Ising model on the bcc lattice: how to share the energy among clusters

The infinite bcc lattice consists of the integer points (x, y, z) with all three coordinates even or all odd, with metric R² = x² + y² + z². Each site has a spin σ = ±1, and H = Σ J σᵢσⱼ − Σ h σᵢ, counting each pair once, with couplings labelled by symmetry class.

class | R² | example | pairs per site
1 | 3 | (0,0,0) to (1,1,1) | 4
2 | 4 | (0,0,0) to (2,0,0) | 3
3 | 8 | (0,0,0) to (2,2,0) | 6
4 | 11 | (0,0,0) to (3,1,1) | 12

Bound the ground-state energy per site, E₀, for (J₁, J₂, J₃, J₄, h) = (8, −2, 1, −1, 28), (8, 7, 1, 1, 71) and (4, 2, 2, 1, 23).

With spatial averages M = ⟨σ⟩ and C = ⟨σᵢσⱼ⟩, the energy per site is E = 4J₁C₁ + 3J₂C₂ + 6J₃C₃ + 12J₄C₄ − hM. If a cluster's energy ε averages to E over its symmetry images, then E₀ ≥ min ε. Equal shares divide each coefficient by the number of such terms in the cluster. Optimized shares, from a linear program, move weight between terms that are congruent under the lattice's symmetries. Consistent marginals also allow differences of congruent products that are not in H, which average to zero too. Every bound is checked exactly on all states. The clusters need not be nested, and a site's letter also stands for its value.

sites | cluster | terms in M, C₁, C₂, C₃, C₄ | states up to symmetry
6 | a (0,0,0), b (2,0,0), c (0,2,0), d (2,2,0), e (1,1,1), f (1,1,3) | 6, 4, 5, 2, 4 | 24
8 | a (1,1,−1), b (0,0,0), c (2,0,0), d (0,2,0), e (1,−1,1), f (−1,1,1), g (1,1,1), k (0,0,2) | 8, 13, 6, 6, 3 | 46
10 | a (0,0,0), b (2,0,0), c (0,2,0), d (2,2,0), e (−1,1,1), f (3,1,1), g (0,0,2), k (2,0,2), l (0,2,2), m (2,2,2) | 10, 8, 12, 12, 8 | 123
12 | a (0,0,0), b (2,0,0), c (0,2,0), d (2,2,0), e (1,−1,1), f (−1,1,1), g (3,1,1), k (1,3,1), l (0,0,2), m (2,0,2), o (0,2,2), p (2,2,2) | 12, 16, 12, 16, 16 | 354
14 | a (1,1,−1), b (0,0,0), c (2,0,0), d (0,2,0), e (2,2,0), f (1,−1,1), g (−1,1,1), k (3,1,1), l (1,3,1), m (0,0,2), o (2,0,2), p (0,2,2), r (2,2,2), s (1,1,3) | 14, 24, 12, 24, 24 | 554

The 6-site cluster can be checked by hand. The table below lists its states up to symmetry, with their sums of the terms in M, C₁, C₂, C₃, C₄, and their energies.
For (8, −2, 1, −1, 28), equal shares for (M, C₁, C₂, C₃, C₄) are (−14/3, 8, −6/5, 3, −3), which gives ε₁ ≥ −904/15. Adding (23/3)f − (28/3)e + (5/12)(a + b + c + d) − (39/5)ef + (39/20)(ab + ac + bd + cd), which averages to 0, gives ε₁′ ≥ −26.
For (8, 7, 1, 1, 71), equal shares are (−71/6, 8, 21/5, 3, 3), which gives ε₂ ≥ −731/15. Adding (16/3)f − (29/3)e + (13/12)(a + b + c + d) + (13/10)ef − (13/40)(ab + ac + bd + cd), which averages to 0, gives ε₂′ ≥ −32.
For (4, 2, 2, 1, 23), equal shares are (−23/6, 4, 6/5, 6, 3), which gives ε₃ ≥ −277/15. Adding −(11/30)f − (11/30)e + (11/60)(a + b + c + d) + 3ef − (3/4)(ab + ac + bd + cd), which averages to 0, gives ε₃′ ≥ −81/5.

abcdef | sums of its terms | 15ε₁ | 2ε₁′ | 30ε₂ | 2ε₂′ | 30ε₃ | 10ε₃′
++++++ | 6, 4, 5, 2, 4 | −120 | −16 | 0 | 0 | 690 | 230
+++++− | 4, 4, 3, 2, −4 | 416 | 56 | −262 | −44 | 128 | −10
++++−+ | 4, −4, 3, 2, 4 | −904 | −52 | −1462 | −64 | −112 | −90
++++−− | 2, −4, 5, 2, −4 | −440 | −52 | −1220 | −64 | −530 | −162
+++−++ | 4, 2, 1, 0, 2 | −148 | −37 | −634 | −44 | −4 | 25
+++−+− | 2, 2, −1, 0, −2 | 208 | 11 | −536 | −64 | −206 | −95
+++−−+ | 2, −2, −1, 0, 2 | −452 | −9 | −1136 | −44 | −326 | −135
+++−−− | 0, −2, 1, 0, −2 | −168 | −33 | −534 | −20 | −384 | −87
++−−++ | 2, 0, 1, −2, 0 | −248 | −52 | −764 | −57 | −554 | −162
++−−+− | 0, 0, −1, −2, 0 | −72 | −28 | −306 | −53 | −396 | −162
++−−−+ | 0, 0, −1, −2, 0 | −72 | 40 | −306 | 7 | −396 | −162
++−−−− | −2, 0, 1, −2, 0 | 32 | −8 | 656 | 55 | −94 | 6
+−−+++ | 2, 0, −3, 2, 0 | 4 | −34 | −908 | −64 | 22 | 60
+−−++− | 0, 0, −5, 2, 0 | 180 | −10 | −450 | −60 | 180 | 60
+−−+−+ | 0, 0, −5, 2, 0 | 180 | 58 | −450 | 0 | 180 | 60
+−−+−− | −2, 0, −3, 2, 0 | 284 | 10 | 512 | 48 | 482 | 228
+−−−++ | 0, −2, 1, 0, −2 | −168 | −43 | −534 | −46 | −384 | −109
+−−−+− | −2, −2, −1, 0, 2 | −172 | −43 | 284 | −18 | 134 | 11
+−−−−+ | −2, 2, −1, 0, −2 | 488 | 113 | 884 | 82 | 254 | 51
+−−−−− | −4, 2, 1, 0, 2 | 412 | 41 | 2206 | 154 | 916 | 339
−−−−++ | −2, −4, 5, 2, −4 | −160 | −28 | 200 | −4 | −70 | −38
−−−−+− | −4, −4, 3, 2, 4 | −344 | −52 | 1378 | 48 | 808 | 202
−−−−−+ | −4, 4, 3, 2, −4 | 976 | 192 | 2578 | 188 | 1048 | 282
−−−−−− | −6, 4, 5, 2, 4 | 720 | 96 | 4260 | 284 | 2070 | 690

For (8, −2, 1, −1, 28), take σ = −1 only where z ≡ 0 mod 3 (3-site cell, C11b order). Its moments (M, C₁, C₂, C₃, C₄) are (1/3, −1/3, 5/9, 1/9, 1/9), so E₀ ≤ −24. The table gives a lowest state of each cluster under equal shares, and its lower bounds. Gaps, in brackets, are relative to the ordering energy (a uniformly random configuration’s energy minus this one’s), 24. An entry “same” repeats the bound to its left.

sites | lowest state | equal | optimized | marginals
6 | ++++−+ | −904/15 (151%) | −26 (8.3%) | same
8 | +++−−+−+ | −369/13 (18%) | −24 | same
10 | +−+−−++−+− | −48 (100%) | −1120/41 (14%) | −26 (8.3%)
12 | +++−−−+++++− | −100/3 (39%) | −124/5 (3.3%) | same
14 | ++++−−−+++++−+ | −76/3 (5.6%) | −320/13 (2.6%) | −24

So E₀ = −24. On 6 sites equal shares pick ++++−+, which, averaged over the cluster's symmetries, gives ⟨e⟩ = −1 but ⟨f⟩ = 1, although these are congruent. On 10 sites optimized shares still allow ++++++−−−− (10/41), +++++−−+−+ (24/41), +++−−++−+− (4/41) and ++−−++−−++ (3/41), which give ⟨acgm⟩ = 13/41 but ⟨abcm⟩ = −15/41.

For (8, 7, 1, 1, 71), take σ = −1 only where x + y + z ≡ 0 mod 4 (4-site cell, D0₃ order). Its moments are (1/2, 0, 0, 1, 0), so E₀ ≤ −59/2. Gaps, in brackets, are relative to the ordering energy, 59/2.

sites | lowest state | equal | optimized | marginals
6 | ++++−+ | −731/15 (65%) | −32 (8.5%) | same
8 | ++−−+++− | −1875/52 (22%) | −392/13 (2.2%) | −59/2
10 | ++++−−++++ | −298/5 (102%) | −118/3 (33%) | same
12 | ++++−−−−++++ | −122/3 (38%) | −118/3 (33%) | same
14 | ++−−+++++−++−+ | −318/7 (54%) | −118/3 (33%) | same

So E₀ = −59/2. On 8 sites optimized shares still allow ++++++−− (6/13), ++++−−+− (3/13), ++−−+++− (3/13) and +−++++−+ (1/13), which give ⟨abeg⟩ = 1/13 but ⟨abcd⟩ = −3/13.

For (4, 2, 2, 1, 23), take σ = −1 only at (0,0,0), (2,0,0), (0,0,2), with periods (2,2,2), (2,−2,2), (−2,2,2) (8-site cell). Its moments are (1/4, −1/2, 1/2, 1/2, −1/2), so E₀ ≤ −43/4. Gaps, in brackets, are relative to the ordering energy, 43/4.

sites | lowest state | equal | optimized | marginals
6 | ++−−++ | −277/15 (72%) | −81/5 (51%) | same
8 | ++++−−+− | −939/52 (68%) | −964/73 (23%) | −341/26 (22%)
10 | ++++−−++++ | −119/5 (121%) | −109/7 (45%) | same
12 | ++++−−−−++++ | −53/3 (64%) | −61/5 (13%) | same
14 | −++++−−−−++++− | −93/7 (24%) | −43/4 | same

So E₀ = −43/4. On 6 sites equal shares pick ++−−++, which gives ⟨ab⟩ = 0 but ⟨ef⟩ = 1. On 8 sites optimized shares still allow ++++−−+− (24/73), +++−+−−− (21/73), ++−−++−− (10/73) and +−+++−−− (18/73), which give ⟨abe⟩ = −2/73 but ⟨acd⟩ = 6/73.

The linear programs for the two largest clusters took 0.2 s on 12 sites and 0.2 s on 14 sites.